An image state outside a dielectric

The image charge is 0.5, and its plane lies β = 2 behind the wall, so v = 0.125/(z + 2). In atomic units H = −½ d²/dz² + V on the continuum z > 0, with a hard wall at 0 and V = −v. Enclose E, the second level.

Bounds are rounded outwards (lower ones down, upper ones up), and coefficients so as to lower each tangent and raise the parabola. Gaps and percentages come from the printed numbers.

Near 0, v ≈ 0.0625 − 0.03125z, and far out v ≈ 0.125/z − 0.25/z². Since V ≥ −0.125/z, the Coulomb level with one node, n = 2, gives E ≥ −0.125²/(2·2²) = −1/512. V is convex in 1/z, so it lies above its tangent at z = 37, −0.000165 − 0.1126/z. Hence E ≥ −0.000165 − 0.1126²/(2·2²) ≥ −0.00175. V is concave in z², so it lies below the parabola −0.001844 + 0.00000006189z² that touches at z = 99. Its frequency is ω = √0.00000012378, so E ≤ −0.001844 + 3.5ω ≤ −0.000612.

Some values, each from the unrounded v:
z | z·v | V | tangent | parabola
2 | 0.0625 | −0.0313 | −0.0565 | −0.00184
6 | 0.0938 | −0.0156 | −0.0189 | −0.00184
20 | 0.114 | −0.00568 | −0.00580 | −0.00182
30 | 0.117 | −0.00391 | −0.00392 | −0.00179
50 | 0.120 | −0.00240 | −0.00242 | −0.00169
60 | 0.121 | −0.00202 | −0.00204 | −0.00162
90 | 0.122 | −0.00136 | −0.00142 | −0.00134
200 | 0.124 | −6.19e-4 | −7.28e-4 | 6.32e-4
300 | 0.124 | −4.14e-4 | −5.40e-4 | 0.00373

Temple's E ≥ ⟨H⟩ − variance/(ρ − ⟨H⟩) needs a floor ρ under all but two levels. The tangent at z = 77, with n = 3, gives −0.000041 − 0.1188²/(2·3²) ≥ −0.000826. That is used as ρ.

Lehmann's and Ritz's bounds from z (1 + αz)exp(−αz), with a geometric sequence of α chosen afresh in each row. The moments (uncertified) are Ritz's, and the variance is that of the mixture with the highest Temple bound. Gaps are relative to the binding at the best upper bound.
functions | first α | ratio | ⟨z⟩ | ⟨v⟩ | variance | lower | upper | gap/binding | seconds, given the α
2 | 0.039 | 3 | 64.9 | 0.00262 | 1.4e-7 | −0.00172 | −0.00149 | 0.15 | 0.009
3 | 0.039 | 3 | 64.7 | 0.00264 | 2.3e-8 | −0.001535 | −0.001500 | 0.023 | 0.01
4 | 0.05 | 2 | 57.9 | 0.00288 | 1.2e-8 | −0.001527 | −0.001509 | 0.012 | 0.01
6 | 0.05 | 1.5 | 60.3 | 0.00276 | 1.3e-9 | −0.0015150 | −0.0015134 | 0.0011 | 0.01
9 | 0.05 | 1.5 | 60.2 | 0.00277 | 1.9e-10 | −0.00151362 | −0.00151347 | 9.9e-5 | 0.02
13 | 0.01 | 1.5 | 60.0 | 0.00277 | 1.2e-13 | −0.00151356177 | −0.00151356159 | 1.2e-7 | 0.03

So −0.00151356177 ≤ E ≤ −0.00151356159. Half of the variance comes from z < 2.7 with two functions, and from z < 21 with 13. Relative to the binding energy, the earlier lower bounds fall short of the best upper one by 29% (Coulomb) and 16% (tangent). The state is bound by about 41.2 meV, 3.2 nm above the wall on average.

Some low levels:
level | tangent | parabola | lower | upper
1 | −0.00549 | −0.00287 | −0.0048543 | −0.0048541
2 | −0.00175 | −0.000612 | −0.0015136 | −0.0015135
3 | −0.000826 | −0.000253 | −0.0007295 | −0.0007294
4 | −0.0004743 | −0.0001376 | −0.0004281 | −0.0004278
The first two levels' upper bounds give binding energies in the ratio 3.2, against 4 for 1/z.